Boundary terms in a cluster bound for the extended Hubbard model on the stub chain at n = 8/9

Spin-½ electrons move on an infinite one-dimensional lattice with sites A, B and C in each cell. Each cell's bonds, with the far end's cell offset in brackets, are of two types:
  α (backbone): A–B, B–A(1)
  β (stubs): A–C
Coordination numbers are 3 for A, 2 for B, and 1 for C.

  H = Σ_bonds [−t T_ij + V n_i n_j] + Σ_sites U d_i,

with T_ij = Σ_σ (c†_iσ c_jσ + h.c.), n_i = n_i↑ + n_i↓ and d_i = n_i↑ n_i↓. Here t = 1, V = 1 and U = 1. There are n = 8/9 electrons per site, or 8/3 per cell, and e is the ground-state energy per site.

Take the cluster A0 B0 C0 A1 B1 C1, with sites numbered 1 to 6 in that order. Sites are named by position, so B1 is site B of cell 1. Which equalities between the means of equivalent operators raise its lower bound on e most, starting from equal weights?

Bounds are rounded outwards (lower ones down, upper ones up). Gaps and percentages come from the printed numbers.

Averaging a ground state over the lattice's symmetries keeps its energy and gives equivalent terms equal means. So if a cluster operator h has the same total coefficient, for each type of term, as one cell of H − μ Σ n_i, then 3e − (8/3)μ = ⟨h⟩, which is at least the lowest level λ of h over all sectors of particle number and Sᶻ. Each bound has its own best μ, and a cluster's means refer to a mixture of the lowest states of h with the right density. The cluster has the bonds α 12 24 45, β 13 46. Equal weights give
  h = −(2/3)(T_12 + T_24 + T_45) − 0.5(T_13 + T_46) + 0.5(d_1 + d_2 + d_3 + d_4 + d_5 + d_6) + (2/3)(n_1 n_2 + n_2 n_4 + n_4 n_5) + 0.5(n_1 n_3 + n_4 n_6) − μ[0.5(n_1 + n_2 + n_3 + n_4 + n_5 + n_6)],
and e ≥ −0.5499 at μ ≈ 1.43. The largest sector has 400 states. Some of the means that should agree are (uncertified)
  d_1 0.195, d_4 0.092;
  d_2 0.113, d_5 0.331;
  d_3 0.155, d_6 0.283;
  T_12 1.202, T_24 0.736, T_45 1.315;
  n_1 n_2 0.301, n_2 n_4 0.230, n_4 n_5 0.403;
  T_13 1.481, T_46 0.856;
  n_1 n_3 0.400, n_4 n_6 0.563;
  n_1 0.847, n_4 0.561;
  n_2 0.658, n_5 1.188;
  n_3 0.843, n_6 1.237.

Upper bounds come from trial states. Uncorrelated sites, filled at random so as to minimize just the on-site terms, have energy 64/81. A Hartree–Fock state (local spins up to 0.24, a net spin of 0.11 per site) gives e ≤ −0.3873. Matrix-product states of bond dimension 16, 40 and 100 give e ≤ −0.4053, −0.4089 and −0.4096. A gap is the distance from a lower bound to −0.4096, relative to the energy 64/81 + 0.4096 ≈ 1.1997 gained over the uncorrelated sites.

If operators F and G are equivalent in the lattice, a multiple of F − G may be added to h, and the best one forces ⟨F⟩ = ⟨G⟩. We write X_ij = Σ_σ (c†_iσ c_jσ + h.c.) n_i,−σ, Y_ij = Σ_σ (c†_iσ c_jσ + h.c.)(n_i,−σ − n_j,−σ)² and R_kij = c†_k↑ c†_k↓ (c_i↓ c_j↑ + c_j↓ c_i↑) + h.c. For the five types of operator whose means disagree most, among simple ones on up to three orbitals, imposing just the most violated relation gives
  n_6 T_13 − n_3 T_46, with mean 1.080: e ≥ −0.5242;
  n_5 n_6 − n_2 n_3, with mean 0.922: e ≥ −0.5354;
  n_6 T_12 − n_3 T_24, with mean 0.845: e ≥ −0.5394;
  n_6 T_45 − n_3 T_12, with mean 0.772: e ≥ −0.5374;
  Y_45 − Y_24, with mean 0.656: e ≥ −0.5298.
Each step below makes such trials and keeps the best, reoptimizing all coefficients. An arrow is a translation, and ~ another symmetry.
step | F | G | their sites | ⟨F⟩, ⟨G⟩ before | both after | lower bound | its rise as a share of the starting gap
1 | n_6 T_13 | n_3 T_46 | C1 A0 C0 ~ C0 A1 C1 | 1.773, 0.693 | 1.167 | −0.5242 | 18%
2 | n_3 T_12 | n_6 T_24 | C0 A0 B0 ~ C1 B0 A1 | 1.241, 0.678 | 0.941 | −0.5089 | 11%
3 | Y_23 | Y_56 | B0 C0 → B1 C1 | 0.321, 0.033 | 0.194 | −0.5034 | 3.9%
4 | T_23 | T_26 | B0 C0 ~ B0 C1 | 0.552, 0.083 | 0.380 | −0.4967 | 4.8%
5 | Y_13 | Y_46 | A0 C0 → A1 C1 | 1.277, 0.712 | 0.824 | −0.4840 | 9.1%
6 | n_5 T_46 | n_2 T_46 | B1 A1 C1 ~ B0 A1 C1 | 1.087, 0.844 | 0.903 | −0.4811 | 2.1%
7 | T_12 | T_24 | A0 B0 ~ B0 A1 | 1.177, 0.964 | 1.048 | −0.4769 | 3.0%
8 | R_123 | R_456 | A0 B0 C0 → A1 B1 C1 | 0.479, 0.281 | 0.310 | −0.4698 | 5.1%
9 | n_4 n_5 n_6 | n_1 n_2 n_3 | A1 B1 C1 → A0 B0 C0 | 0.328, 0.186 | 0.289 | −0.4620 | 5.6%
10 | Y_24 | Y_45 | B0 A1 ~ A1 B1 | 0.725, 0.537 | 0.644 | −0.4585 | 2.5%
11 | X_65 | X_32 | C1 B1 → C0 B0 | 0.363, 0.209 | 0.311 | −0.4569 | 1.1%
12 | n_6 T_34 | n_3 T_16 | C1 C0 A1 ~ C0 A0 C1 | −0.081, −0.451 | −0.187 | −0.4548 | 1.5%
13 | n_4 T_13 | n_1 T_46 | A1 A0 C0 ~ A0 A1 C1 | 0.770, 0.671 | 0.744 | −0.4531 | 1.2%
14 | n_3 d_2 | n_6 d_5 | C0 B0 → C1 B1 | 0.203, 0.097 | 0.185 | −0.4508 | 1.6%
15 | n_1 n_3 n_4 | n_1 n_4 n_6 | A0 C0 A1 ~ A0 A1 C1 | 0.415, 0.344 | 0.354 | −0.4495 | 0.9%

At step 9 the largest mismatch, 0.188 between n_3 n_4 n_6 and n_1 n_3 n_6, would have gained 0.0037, against 0.0078 for the one kept. Steps 1, 2, 3, 4, 5, 6, 8, 9, 10, 11, 12, 13, 14 and 15 bring in operators that h did not contain. Rounded to three decimals, the final certificate, at μ = 1.335, adds to h
  0.076(n_6 T_13 − n_3 T_46) + 0.085(n_3 T_12 − n_6 T_24) + 0.06(Y_23 − Y_56) + 0.072(T_23 − T_26) + 0.249(Y_13 − Y_46) + 0.061(n_5 T_46 − n_2 T_46) + 0.335(T_12 − T_24) + 0.121(R_123 − R_456) + 0.292(n_4 n_5 n_6 − n_1 n_2 n_3) + 0.106(Y_24 − Y_45) + 0.078(X_65 − X_32) + 0.038(n_6 T_34 − n_3 T_16) + 0.131(n_4 T_13 − n_1 T_46) + 0.106(n_3 d_2 − n_6 d_5) + 0.095(n_1 n_3 n_4 − n_1 n_4 n_6).
With 0, 1, 2, … electrons the lowest levels are about 0.00, −2.02, −3.74, −4.78, −4.909, −4.908, −4.909, −4.908, −4.77, −4.35, −3.35, 1.61, 6.99. The proved minimum gives e ≥ [−4.9089 + 1.335 × 8/3]/3 ≥ −0.4497. A separate certificate, not shown, has less rounded coefficients, and its own minimum over all particle numbers gives −0.4495.

Optimizing the weights of H's terms imposes 12 relations and gives −0.4521. Whole families, with S_i the spin at i, P_ij = c†_i↑ c†_i↓ c_j↓ c_j↑ + h.c. and S_ij = ½ c†_i σ c_j + h.c. (σ being the Pauli matrices), add to that:
family | more relations | lower bound | share of that gap closed
+ S_k·S_ij | 19 | −0.4420 | 24%
+ n_k T_ij | 19 | −0.4449 | 17%
+ n_k S_i·S_j | 19 | −0.4452 | 16%
+ d_k T_ij | 19 | −0.4461 | 14%
+ R_kij | 19 | −0.4463 | 14%
+ X_ij | 15 | −0.4465 | 13%
+ d_k S_i·S_j | 19 | −0.4470 | 12%
+ Y_ij | 6 | −0.4472 | 12%
+ S_i·S_j | 6 | −0.4474 | 11%
+ T_ij | 3 | −0.4484 | 8.7%
+ P_ij | 6 | −0.4484 | 8.7%
+ n_i d_j | 15 | −0.4489 | 7.5%
+ n_i n_j | 3 | −0.4493 | 6.6%
+ n_k n_i n_j | 5 | −0.4495 | 6.1%
+ d_i d_j | 6 | −0.4503 | 4.2%
+ the families on up to two orbitals together | 60 | −0.4377 | 34%
The first eight families' largest mismatches at the optimized weights are S_6·S_24 −0.048 against S_3·S_12 −0.202; n_6 T_34 −0.018 against n_3 T_16 −0.485; n_3 S_2·S_6 0.061 against n_6 S_2·S_3 −0.121; d_6 T_23 0.195 against d_3 T_26 0.076; R_436 −0.012 against R_136 −0.171; X_34 −0.029 against X_61 −0.256; d_3 S_2·S_6 0.020 against d_6 S_2·S_3 −0.036; Y_34 −0.025 against Y_16 −0.275.
The last row took 6 s from a warm start, and the 15 chosen relations reach 89% of its gain over their starting point.

The gap 0.0281 of the best bound splits among the terms of H by the difference of their uncertified means:
term | coefficient per site | mean in the bound | in the best trial state | part of the gap
d_i on A | 1/3 | 0.1116 | 0.1009 | −0.004
d_i on B | 1/3 | 0.1625 | 0.1495 | −0.004
d_i on C | 1/3 | 0.2694 | 0.3126 | 0.014
T_ij on α bonds | −2/3 | 0.9997 | 0.9173 | 0.055
n_i n_j on α bonds | 2/3 | 0.3516 | 0.3452 | −0.004
T_ij on β bonds | −1/3 | 1.1080 | 1.1782 | −0.023
n_i n_j on β bonds | 1/3 | 0.5476 | 0.5302 | −0.006

Result: −0.4377 ≤ e ≤ −0.4096, a gap of 2.3%. The lower bound comes from adding the families on up to two orbitals together, by a separate certificate that is not shown. The best mean-field energy found, −0.3873, is too high by 0.0223 to 0.0504.